Ground-state energy in 5 dimensions of matter with the Yukawa repulsion exp(−3r)/r

Identical classical particles lie in 5 dimensions at mean density 1, with the pair energy v(r) = exp(−3r)/r. Bound e₀, the infimum of the energy per particle e over all periodic configurations, with any cell and any number of particles in it.

Bounds are rounded outwards (lower ones down, upper ones up). Gaps come from the printed bounds, and shares of the slack are rounded so that they add up.

The potential is a mixture of Gaussians, v = ∫ exp(−τr²) dμ with dμ = exp(−2.25/τ) dτ/√(πτ). Each is positive and has a positive transform, so it contributes at least the larger of 0 and [(π/τ)^(5/2) − 1]/2. So split v at τ = π into the narrow part s and the wide part w, with ŵ(k) = ∫₀^π (π/τ)^(5/2) exp(−π²k²/τ) dμ. Poisson summation gives
e = b + ½ Σ n s(r) + ½ Σ m ŵ(k),
where n is the mean number of partners at distance r, m ≥ 0 is the Bragg intensity at |k| > 0 (1 for each reciprocal vector of a lattice), and transforms use exp(−2πik·x). Both sums are nonnegative, as in Onsager's argument, so e₀ ≥ b = [ŵ(0) − w(0)]/2 ≈ (1.6347878 − 0.2830914)/2, which rounds down to 0.6758482.

The lowest six of 8 crystals, with both sums taken over all shells and their tails bounded:
crystal | first two r (n) | ½ Σ n s | first two k (m) | ½ Σ m ŵ | e, at most
D₅ | 1.231 (40), 1.741 (90) | 0.018095 | 1.149 (10), 1.284 (32) | 0.018619 | 0.712563
D₅* | 1.149 (10), 1.284 (32) | 0.018503 | 1.231 (40), 1.741 (90) | 0.018213 | 0.712565
A₅⁺³ | 1.202 (30), 1.473 (30) | 0.018785 | 1.176 (20), 1.358 (30) | 0.019024 | 0.713658
A₅⁺² | 1.176 (20), 1.358 (30) | 0.018906 | 1.202 (30), 1.473 (30) | 0.018904 | 0.713659
A₅ | 1.182 (30), 1.672 (90) | 0.021527 | 1.092 (12), 1.381 (30) | 0.023100 | 0.720476
A₅* | 1.092 (12), 1.381 (30) | 0.022976 | 1.182 (30), 1.672 (90) | 0.021660 | 0.720485

The sums can't both be small. For any radial Schwartz function g, Σ n g(r) − Σ m ĝ(k) = ĝ(0) − g(0), so g ≤ s and ĝ ≥ −ŵ give Cohn and Kumar's bound e₀ ≥ b + [ĝ(0) − g(0)]/2. One shell, the same in r and k, satisfies this identity for every cubic in x = πr² times e⁻ˣ if 8x² − 54x + 63 = 0 and n = m = eˣ/((4/5)x − 1). The larger root is x = 5.250, so r = 1.2927 and n = 59.55. A cubic can thus gain at most (59.55/2)(0.0004985 + 0.0005018), which rounds up to 0.0298. With x = πr² and y = πk², the transform takes x, x², x³ times e⁻ˣ to 2.5 − y, 8.75 − 7y + y², 39.375 − 47.25y + 13.5y² − y³ times e⁻ʸ. So
g = (−0.0299 + 0.005799x + 0.01525x² − 0.002258x³) e⁻ˣ has
ĝ = (0.02912625 − 0.0058585y − 0.015233y² + 0.002258y³) e⁻ʸ.
Interval arithmetic proves both inequalities for this pair, which gains 0.029513125: e₀ ≥ 0.7053.

Optimized polynomials, verified in the same way. Gaps are relative to the correlation energy, 0.2622, by which the upper bound undercuts the 0.9748 of uncorrelated particles. The shells (uncertified) are the first with a weight over 0.001 in the relaxed optimum, the cheapest n, m ≥ 0 that obey Poisson's formula to that degree. No configuration need have them.
degree | r (n) | k (m) | lower bound | gap | seconds
3 | 1.293 (59.6) | 1.293 (59.6) | 0.70563 | 2.6% | 0.09
7 | 1.265 (49.9), 1.967 (270) | 1.265 (49.9), 1.967 (270) | 0.70839 | 1.6% | 0.1
11 | 1.262 (48.9), 1.929 (217) | 1.262 (48.9), 1.929 (217) | 0.70870 | 1.5% | 0.1
19 | 1.261 (48.6), 1.915 (199) | 1.261 (48.6), 1.915 (199) | 0.70879 | 1.4% | 0.2
31 | 1.261 (48.6), 1.915 (198) | 1.261 (48.6), 1.915 (198) | 0.708797 | 1.4% | 0.3
So 0.708797 ≤ e₀ ≤ 0.712563.

On the D₅ crystal, the slack n (s − g)/2 or m (ŵ + ĝ)/2 of the last g is shared as 7.0% at r = 1.231, 16.9% at r = 1.741, 2.8% at r = 2.132, 40.7% at k = 1.149, 2.3% at k = 1.284, 27.0% at k = 1.625 and 3.3% farther out.

With the g of degree 31, Σ n (s − g) is at most twice the gap of 0.003766 in any configuration at least as good as the best crystal here. For r ≤ 1, s − g ≥ 0.0035, so a particle averages at most 2.2 partners there, where an ideal gas has 5.3.